Building the Kantorovich potential of five electrons on 10 sites of a body-centred cubic lattice

A finite lattice model has five electrons, at most one per site. With coordinates in units of 1/√3, the sites are A (0,1,0), B (2,1,0), C (3,0,1), D (1,2,1), E (1,4,1), F (2,1,2), G (0,3,2), H (2,5,2), J (1,2,3), K (1,4,3). The Coulomb pair energy 120/r is rounded to w = 120, 104, 73, 63, 60, 52, 48, 46, 42, 40 at squared distances r² = 1, 4/3, 8/3, 11/3, 4, 16/3, 19/3, 20/3, 8, 9. The mean occupations are ρ = A 0.6, B 0.6, C 0.4, D 0.8, E 0.4, F 0.6, G 0.6, H 0.2, J 0.4, K 0.4. A plan is a mixture of configurations (lists of occupied sites) with these means, and V is the least mean repulsion of any plan. No quantum state with these occupations has less.

The pair energies are
    B   C   D   E   F   G   H   J   K
A 104  63 120  63  73  73  42  63  48
B     120 120  63 104  60  46  63  48
C          73  46 120  48  40  60  42
D             104 120 120  63 104  73
E                  63 120 120  73 104
F                      73  52 120  63
G                          73 120 120
H                              63 120
J                                 104

Given any potential u on the sites, call a configuration's repulsion minus its sum of u its net energy. If c is the lowest of the 252 net energies, averaging gives V ≥ c + Σ u_i ρ_i. Start from the Hartree potential Σ_{j≠i} w_ij ρ_j, rounded: u = A 349, B 384, C 336, D 442, E 382, F 403, G 397, H 315, J 410, K 350. The lowest is ACGHJ, with c = 645 − 349 − 336 − 397 − 315 − 410 = −1162, so V ≥ −1162 + 1927.6 = 765.6.

If every lowest configuration has at most k electrons in a set S, but ρ(S) > k, raising u on S by δ gains δ(ρ(S) − k), until a fuller configuration ties. Each step scans many sets for an S with a large gain. It lists the configurations that are lowest, then one that ties with them soonest and its present net energy. A site written twice counts double, and is raised by 2δ.
1. S = DGK has ρ = 1.8 but gets 1 from ACGHJ. ACDJK has 2 there, at 750 − 349 − 336 − 442 − 410 − 350 = −1137, so δ = 25. Now u = (349, 384, 336, 467, 382, 403, 422, 315, 410, 375), c = −1187, V ≥ 785.6.
2. S = ABDEF has ρ = 3 but gets at most 2 from ACDJK, ACGHJ, CDEJK. ACDEJ has 3 there, at 769 − 349 − 336 − 467 − 382 − 410 = −1175, so δ = 12. Now u = (361, 396, 336, 479, 394, 415, 422, 315, 410, 375), c = −1211, V ≥ 797.6.
3. S = DF has ρ = 1.4 but gets 1 from ACDEJ, ACDJK, CDEJK. BDEFK has 2 there, at 862 − 396 − 479 − 394 − 415 − 375 = −1197, so δ = 14. Now u = (361, 396, 336, 493, 394, 429, 422, 315, 410, 375), c = −1225, V ≥ 803.2.
4. S = ABG has ρ = 1.8 but gets at most 1 from ACDEJ, ACDJK, BDEFK, CDEJK. ABFGH has 3 there, at 700 − 361 − 396 − 429 − 422 − 315 = −1223, so δ = 2/2 = 1. Now u = (362, 397, 336, 493, 394, 429, 423, 315, 410, 375), c = −1226, V ≥ 804.
5. S = ABDEGGJK has ρ = 4.4 but gets 4 from ABFGH, ACDEJ, ACDJK, BDEFK, BDFGH. ABFGK has 5 there, at 766 − 362 − 397 − 429 − 423 − 375 = −1220, so δ = 6. Now u = (368, 403, 336, 499, 400, 429, 435, 315, 416, 381), c = −1250, V ≥ 806.4.
6. S = ABDDEGGJK has ρ = 5.2 but gets at most 5 from ABFGH, ABFGK, ACDEJ, ACDJK, BDEFK, BDFGH. BDFGK has 6 there, at 901 − 403 − 499 − 429 − 435 − 381 = −1246, so δ = 4. Now u = (372, 407, 336, 507, 404, 429, 443, 315, 420, 385), c = −1270, V ≥ 807.2.

The lowest configurations can now be mixed into ρ, and such a plan attains the bound:
probability | configuration | repulsion | sum of u
0.4 | ACDEJ | 63 + 120 + 63 + 63 + 73 + 46 + 60 + 104 + 104 + 73 = 769 | 2039
0.2 | ABFGK | 104 + 73 + 73 + 48 + 104 + 60 + 48 + 73 + 63 + 120 = 766 | 2036
0.2 | BDFGH | 120 + 104 + 60 + 46 + 120 + 120 + 63 + 73 + 52 + 73 = 831 | 2101
0.2 | BDFGK | 120 + 104 + 60 + 48 + 120 + 120 + 73 + 73 + 63 + 120 = 901 | 2171
Hence V = 0.4·769 + 0.2·766 + 0.2·831 + 0.2·901 = 807.2, which is 156.72 below the mean field, Σ_{i<j} w_ij ρ_i ρ_j = 963.92. Relative to that 156.72, the gap was 27% initially, 14% after step 1, 2.6% after step 3 and 0.51% after step 5.

Other starting points would have given:
trial potential | u, rounded | lowest | V ≥ | gap
zero | 0, 0, 0, 0, 0, 0, 0, 0, 0, 0 | ACEHJ | 633 | 111%
the Fermi–Amaldi potential, 4/5 of Σ_{j≠i} w_ij ρ_j | 279, 307, 269, 354, 305, 322, 318, 252, 328, 280 | ACGHJ | 741 | 42%
the potential of ρ less the one unit of charge nearest the site (its own first) | 301, 336, 264, 418, 310, 355, 349, 219, 338, 278 | ACDEJ | 796.8 | 6.6%